Relaxation rate of a birth–death process with mate-limited reproduction

A count n = 0, 1, 2, … rises by one at rate b(n) = 8 + 6n²/(n + 5) (inflow + mate-limited reproduction) and falls by one at rate d(n) = 0.1n(n − 1)(n − 2) + 4n²/(n² + 36) (three-body loss + sigmoidal predation). Bound the generator's gap Δ, with no cut-off on n.

Bounds are rounded outwards (lower ones down, upper ones up), and the constant B in Hardy's inequality is rounded up. Percentages come from the printed bounds.

For any observable f, the differences f(n+1) − f(n) decay under a tridiagonal matrix whose row n is −d(n), a(n) = b(n) + d(n+1), −b(n+1). Constants drop out, so its lowest level is Δ. A positive trial vector with successive ratios v(n) gives Chen's Barta-type bound Δ ≥ inf κ(n), κ = a(n) − d(n)/v(n−1) − b(n+1)v(n).
With v = 1, κ = (3n⁸ + 36n⁷ + 276n⁶ + 1650n⁵ + 4137n⁴ − 12726n³ − 46776n² − 918360n − 356400)/[10(n + 6)(n + 5)(n² + 36)(n² + 2n + 37)], and runs −33/37, −2.14, −65/28, −1.69, −0.325, 1.72, …. Its least value is at n = 2, and gives no bound.

From π(n+1)/π(n) = b(n)/d(n+1), the equilibrium π runs 7.9×10⁻⁷, 0.000059, 0.0013, 0.0108, 0.0439, 0.1072, 0.1761, 0.2088, 0.1877, 0.1325, 0.0755, 0.0355, 0.0140, 0.0047, …, with median 7. Hardy's inequality gives Δ ≥ 1/(4B), where B is the largest product of a tail's probability and the resistance Σ1/(πb) between it and the median. From the unrounded π, the largest on each side are 7.95×10⁻⁷ × 159292 for n ≤ 0 and 0.264 × 0.289 for n ≥ 9. So Δ ≥ 1/(4 × 0.127) ≥ 1.96.

To force κ ≥ x, take p(n) = b(n+1)v(n) from the pivots p(n) = a(n) − x − b(n)d(n)/p(n−1). Long values of b, d and a are shown to five digits, but used unrounded:
n | b | d | a | p at x = 6.1, rounded down | at 6.3, up
0 | 8 | 0 | 300/37 | 2 | 1.81
1 | 9 | 4/37 | 9.4 | 2.81 | 2.57
2 | 80/7 | 0.4 | 449/35 | 5.1 | 4.75
3 | 14.75 | 1.4 | 4779/260 | 8.23 | 7.74
4 | 56/3 | 236/65 | 4814/183 | 11.9 | 11.3
5 | 23 | 466/61 | 37 | 16.1 | 15.2
6 | 304/11 | 14 | 50.942 | 20.8 | 19.2
7 | 32.5 | 1981/85 | 68.66 | 26.1 | 23
8 | 488/13 | 36.16 | 5896/65 | 32.6 | 25.4
9 | 299/7 | 3456/65 | 117.66 | 41.8 | 22
10 | 48 | 1274/17 | 150.08 | 57.9 | −19.7
11 | 53.375 | 102.08 | 188.575 | – | –
As p(10) ≥ b(11), continue with v = 1. Then κ(11 + j) − 6.1 ≥ (3j⁸ + 300j⁷ + 13151j⁶ + 330131j⁵ + 5185542j⁴ + 52041265j³ + 324045244j² + 1131962244j + 1657923120)/[10(j + 17)(j + 16)(j² + 24j + 180)(j² + 22j + 157)] ≥ 0, so Δ ≥ 6.1. The pivot −19.7 shows that a finite block has a level at or below 6.3, so Δ ≤ 6.3.

The same two tests, with x optimized:
pivots kept | tail v | Δ ≥ | Δ ≤ | width over the best upper bound | seconds
2 | 1 | none | 7.58 | – | 0.5
5 | 1 | none | 7.04 | – | 0.5
7 | 1 | 2.78 | 6.77 | 64% | 0.4
10 | 1 | 6.01 | 6.35 | 5.5% | 0.5
12 | 1 | 6.188 | 6.225 | 0.60% | 0.5
15 | 1 | 6.20226 | 6.20282 | 0.0090% | 0.4
17 | 1 | 6.20239 | 6.20242 | <0.001% | 0.4

So 6.20239 ≤ Δ ≤ 6.20242, a width of under 0.001% of the upper bound. Hardy reaches 32% of that bound. The test function n has ⟨b⟩/Var n ≈ 34.6/3.66, about 1.52 times that bound (uncertified).